Order of two Bloch levels at M in a square lattice with plane group p4mm

A particle in the infinite continuum has H = −∇² + V, with

V = 0.1 C₁ − 0.2 C₂ − 0.1 C₃ − 0.1 C₄
C₁ = cos x + cos y
C₂ = cos x cos y
C₃ = cos 2x cos y + cos x cos 2y
C₄ = cos 2x cos 2y

Lengths are in units of a/2π and energies of (2πħ/a)²/2m, for a square of side a. Reciprocal vectors G = (h, j) have integer entries, and |G|² = h² + j².

At Bloch vector k = (1/2, 1/2), sector A is even under (x, y) → (−y, −x) and (−x, y). Sector B is even under (−x, y), and odd under (x, −y). Bound their lowest levels, E_A and E_B, and Δ = E_B − E_A.

Bounds are rounded outwards (lower ones down, upper ones up). Percentages, and bounds on Δ for this V, come from the printed numbers.

Term by term V ≥ −(0.1×2 + 0.2×1 + 0.1×2 + 0.1×1) = −0.7, and subdividing the cell proves V ≥ v = −0.301.

Sector A has symmetrized waves of kinetic energy 0.5, 2.5, 4.5, …, of which nine are needed.

function | kinetic energy t | mean square
f₁ = cos(x/2) cos(y/2) | 0.5 | 1/4
f₂ = cos(3x/2) cos(y/2) + cos(x/2) cos(3y/2) | 2.5 | 1/2
f₃ = cos(3x/2) cos(3y/2) | 4.5 | 1/4
f₄ = cos(5x/2) cos(y/2) + cos(x/2) cos(5y/2) | 6.5 | 1/2
f₅ = cos(5x/2) cos(3y/2) + cos(3x/2) cos(5y/2) | 8.5 | 1/2
f₆ = cos(7x/2) cos(y/2) + cos(x/2) cos(7y/2) | 12.5 | 1/2
f₇ = cos(5x/2) cos(5y/2) | 12.5 | 1/4
f₈ = cos(7x/2) cos(5y/2) + cos(5x/2) cos(7y/2) | 18.5 | 1/2
f₉ = cos(7x/2) cos(7y/2) | 24.5 | 1/4

C₁f₁ = f₁ + (1/2) f₂
C₂f₁ = (1/4) f₁ + (1/4) f₂ + (1/4) f₃
C₃f₁ = (1/4) f₂ + (1/2) f₃ + (1/4) f₄ + (1/4) f₅
C₄f₁ = (1/4) f₃ + (1/4) f₅ + (1/4) f₇
Vf₁ = 0.05 f₁ − 0.025 f₂ − 0.125 f₃ − 0.025 f₄ − 0.05 f₅ − 0.025 f₇
C₁f₃ = (1/2) f₂ + (1/2) f₅
C₂f₃ = (1/4) f₁ + (1/4) f₄ + (1/4) f₇
C₃f₃ = (1/2) f₁ + (1/4) f₄ + (1/4) f₆ + (1/4) f₈
C₄f₃ = (1/4) f₁ + (1/4) f₆ + (1/4) f₉
Vf₃ = −0.125 f₁ + 0.05 f₂ − 0.075 f₄ + 0.05 f₅ − 0.05 f₆ − 0.05 f₇ − 0.025 f₈ − 0.025 f₉

So f₁ has energy θ = 0.5 + 0.05 = 0.55, and squared couplings (after normalization) w₂ = 0.025²×2 = 0.00125, w₃ = 0.125² = 0.015625, w₄ = 0.025²×2 = 0.00125, w₅ = 0.05²×2 = 0.005 and w₇ = 0.025² = 0.000625. Orthogonal to f₁ and f₃, H ≥ t + v ≥ 2.5 − 0.301 = 2.199. So E = 0.5444 is a lower bound if the Schur complement of H − E on f₁ and f₃ is nonnegative. Each other function lowers that by at most the product of its couplings over t + v − E, which leaves 1/4 × [[a, b], [b, c]], with
a = 0.0056 − 0.00125/1.6546 − 0.00125/5.6546 − 0.005/7.6546 − 0.000625/11.6546 ≥ 0.00391
c = 3.9556 − 0.005/1.6546 − 0.01125/5.6546 − 0.005/7.6546 − 0.0075/11.6546 − 0.00125/17.6546 − 0.000625/23.6546 ≥ 3.94919
|b| = |−0.125 + 0.0025/1.6546 − 0.00375/5.6546 + 0.005/7.6546 − 0.00125/11.6546| ≤ 0.12361
As a > 0 and ac ≥ b², E_A ≥ 0.5444. From above, f₁ + u f₃ has energy (0.55 − 0.25 u + 4.5 u²)/(1 + u²), and u = 0.032 gives E_A ≤ 0.5461.

Sector B starts at t = 0.5, 2.5, 2.5, …, of which twelve are needed.

function | t | mean square
g₁ = cos(x/2) sin(y/2) | 0.5 | 1/4
g₂ = cos(3x/2) sin(y/2) | 2.5 | 1/4
g₃ = cos(x/2) sin(3y/2) | 2.5 | 1/4
g₄ = cos(3x/2) sin(3y/2) | 4.5 | 1/4
g₅ = cos(5x/2) sin(y/2) | 6.5 | 1/4
g₆ = cos(x/2) sin(5y/2) | 6.5 | 1/4
g₇ = cos(5x/2) sin(3y/2) | 8.5 | 1/4
g₈ = cos(3x/2) sin(5y/2) | 8.5 | 1/4
g₉ = cos(7x/2) sin(y/2) | 12.5 | 1/4
g₁₀ = cos(5x/2) sin(5y/2) | 12.5 | 1/4
g₁₁ = cos(7x/2) sin(3y/2) | 14.5 | 1/4
g₁₂ = cos(7x/2) sin(5y/2) | 18.5 | 1/4

C₁g₁ = (1/2) g₂ + (1/2) g₃
C₂g₁ = −(1/4) g₁ − (1/4) g₂ + (1/4) g₃ + (1/4) g₄
C₃g₁ = −(1/4) g₂ − (1/4) g₃ − (1/4) g₅ + (1/4) g₆ + (1/4) g₇ + (1/4) g₈
C₄g₁ = −(1/4) g₄ − (1/4) g₇ + (1/4) g₈ + (1/4) g₁₀
Vg₁ = 0.05 g₁ + 0.125 g₂ + 0.025 g₃ − 0.025 g₄ + 0.025 g₅ − 0.025 g₆ − 0.05 g₈ − 0.025 g₁₀
C₁g₂ = (1/2) g₁ − (1/2) g₂ + (1/2) g₄ + (1/2) g₅
C₂g₂ = −(1/4) g₁ + (1/4) g₃ − (1/4) g₅ + (1/4) g₇
C₃g₂ = −(1/4) g₁ + (1/4) g₆ − (1/4) g₇ − (1/4) g₉ + (1/4) g₁₀ + (1/4) g₁₁
C₄g₂ = −(1/4) g₃ + (1/4) g₆ − (1/4) g₁₁ + (1/4) g₁₂
Vg₂ = 0.125 g₁ − 0.05 g₂ − 0.025 g₃ + 0.05 g₄ + 0.1 g₅ − 0.05 g₆ − 0.025 g₇ + 0.025 g₉ − 0.025 g₁₀ − 0.025 g₁₂

Here θ = 0.5 + 0.05 = 0.55, and w₂ = 0.125² = 0.015625, w₃ = 0.025² = 0.000625, w₄ = 0.025² = 0.000625, w₅ = 0.025² = 0.000625, w₆ = 0.025² = 0.000625, w₈ = 0.05² = 0.0025 and w₁₀ = 0.025² = 0.000625. Keeping g₁ and g₂, with E = 0.5406 below 2.5 − 0.301:
a = 0.0094 − 0.000625/1.6584 − 0.000625/3.6584 − 0.00125/5.6584 − 0.0025/7.6584 − 0.000625/11.6584 ≥ 0.00825
c = 1.9094 − 0.000625/1.6584 − 0.0025/3.6584 − 0.0125/5.6584 − 0.000625/7.6584 − 0.00125/11.6584 − 0.000625/17.6584 ≥ 1.9059
|b| = |0.125 + 0.000625/1.6584 + 0.00125/3.6584 − 0.00375/5.6584 − 0.000625/11.6584| ≤ 0.12501
As a > 0 and ac ≥ b², E_B ≥ 0.5406. From above, g₁ + u g₂ has energy (0.55 + 0.25 u + 2.45 u²)/(1 + u²), and u = −0.066 gives E_B ≤ 0.5419.

So far −0.0055 ≤ Δ ≤ −0.0025, which already puts B lower. Now let P project on a sector's n functions of least kinetic energy, listed above or not. Ritz's upper bound ignores the rest. Schur's lower bound keeps the couplings to them, but lowers V to −0.301 among them. Aronszajn's lowers W = V + 0.301 ≥ 0 to WP(PWP)⁻¹PW, and also bounds the second level, which Temple's inequality needs.

sector | n | Ritz (upper) | Schur | Aronszajn | Temple | (upper − best lower)/splitting | time
A | 1 | 0.5500 | 0.5440 | 0.5441 | 0.5356 | 157% | 3 ms
A | 3 | 0.54547 | 0.54448 | 0.54449 | 0.54163 | 26% | 4 ms
A | 7 | 0.54452994 | 0.54452947 | 0.54452947 | 0.54452560 | 0.013% | 3 ms
A | 16 | 0.54452949 | 0.54452948 | 0.54452948 | 0.54452948 | 0.00027% | 4 ms
B | 1 | 0.550 | 0.539 | 0.539 | 0.537 | 293% | 3 ms
B | 3 | 0.54146 | 0.54073 | 0.54073 | 0.53906 | 19% | 3 ms
B | 8 | 0.540819 | 0.540772 | 0.540772 | 0.540535 | 1.3% | 3 ms
B | 19 | 0.54077336 | 0.54077334 | 0.54077334 | 0.54077320 | 0.00053% | 4 ms

Hence −0.00375615 ≤ Δ ≤ −0.00375612, and B is lower. Among all the levels at this k (uncertified), E_A is band 4 and E_B is shared by bands 2 and 3.

First-order perturbation theory gives Δ = 0, missing the splitting. Second order gives 0.55 − 0.00125/2 − 0.015625/4 − 0.00125/6 − 0.005/8 − 0.000625/12 ≈ 0.544583 for A, which is provably too high, by about 1.4% of |Δ|. For B it gives 0.55 − 0.01625/2 − 0.000625/4 − 0.00125/6 − 0.0025/8 − 0.000625/12 ≈ 0.541146, which is provably too high, by about 9.9% of |Δ|.

By Hellmann–Feynman, ⟨C⟩ is a level's slope in that term's amplitude. The means in the converged states are uncertified, and the last column is proved.

term | mean in f₁ | in state A | in g₁ | in state B | Δ without the term
C₁ | 1 | 1.03 | 0 | −0.08 | [0.106, 0.107]
C₂ | 1/4 | 0.28 | −1/4 | −0.22 | [−0.104, −0.103]
C₃ | 0 | 0.06 | 0 | 0.05 | [−0.00405, −0.00404]
C₄ | 0 | 0.02 | 0 | −0.0001 | [−0.00609, −0.00608]

Removing C₁ reverses the order.